One hole at infinite repulsion on two triangles that share a side

Three electrons, at most one to a site, move with the hopping T for each spin, whose one-particle matrix is also called T. For this Hamiltonian H, enclose the lowest eigenvalue E₀, and compare it with the fully polarized states, for
  (a) T = (c₁†c₂ + c₁†c₃ + c₂†c₃ + c₂†c₄ + c₃†c₄ + h.c.)
  (b) T = (2c₁†c₂ + 2c₁†c₃ + c₂†c₃ + c₂†c₄ + c₃†c₄ + h.c.)
  (c) T = (3c₁†c₂ + 3c₁†c₃ + 2c₂†c₃ + 3c₂†c₄ + 3c₃†c₄ + h.c.)
  (d) T = (2c₁†c₂ + 2c₁†c₃ + c₂†c₃ + 2c₂†c₄ + 2c₃†c₄ + h.c.)

Bounds are rounded outwards (lower ones down, upper ones up). Percentages come from the rounded numbers as printed.

(a) Split a state by the hole's site. Each hop maps one part unitarily onto another, so by Cauchy–Schwarz the energy is at least that of one particle whose amplitudes are the parts' norms, with every hopping negative (Nagaoka). For a positive vector, the least ratio of image to vector bounds that matrix from below. The negative hoppings map (18, 23, 23, 18) to (−46, −59, −59, −46), so E₀ ≥ −59/23 ≥ −2.5653.

Among polarized electrons the hole moves with −T. Here −T already has only negative hoppings, so a polarized state is a ground state. The amplitudes (3, 4, 4, 3) go to (−8, −10, −10, −8), and ⟨H⟩ = −128/50 = −2.56.

Hence −2.5653 ≤ E₀ ≤ −2.56, a gap of 0.21% of the trial energy's depth below the spectrum's mean (at 0). Numerically (uncertified) E₀ ≈ −2.56155, so the lower bound has 71% of the slack.

(b) The negative hoppings map (14, 13, 13, 7) to (−52, −48, −48, −26), so E₀ ≥ −26/7 ≥ −3.7143.

Here −T already has only negative hoppings, so a polarized state is a ground state. The amplitudes (8, 7, 7, 4) go to (−28, −27, −27, −14), and ⟨H⟩ = −658/178 = −329/89 ≤ −3.6966.

Hence −3.7143 ≤ E₀ ≤ −3.6966, a gap of 0.48% of the trial energy's depth below the spectrum's mean (at 0). Numerically E₀ ≈ −3.7016, so the lower bound has 72% of the slack.

(c) The negative hoppings map (11, 13, 13, 11) to (−78, −92, −92, −78), so E₀ ≥ −78/11 ≥ −7.0910.

Here −T already has only negative hoppings, so a polarized state is a ground state. The amplitudes (5, 6, 6, 5) go to (−36, −42, −42, −36), and ⟨H⟩ = −864/122 = −432/61 ≤ −7.0819.

Hence −7.0910 ≤ E₀ ≤ −7.0819, a gap of 0.13% of the trial energy's depth below the spectrum's mean (at 0). Numerically E₀ ≈ −7.08276, so the lower bound has 91% of the slack.

(d) The negative hoppings map (15, 17, 17, 15) to (−68, −77, −77, −68), so E₀ ≥ −68/15 ≥ −4.5334.

Here −T already has only negative hoppings, so a polarized state is a ground state. The amplitudes (6, 7, 7, 6) go to (−28, −31, −31, −28), and ⟨H⟩ = −770/170 = −77/17 ≤ −4.5294.

Hence −4.5334 ≤ E₀ ≤ −4.5294, a gap of 0.088% of the trial energy's depth below the spectrum's mean (at 0). Numerically E₀ ≈ −4.53113, so the lower bound has 57% of the slack.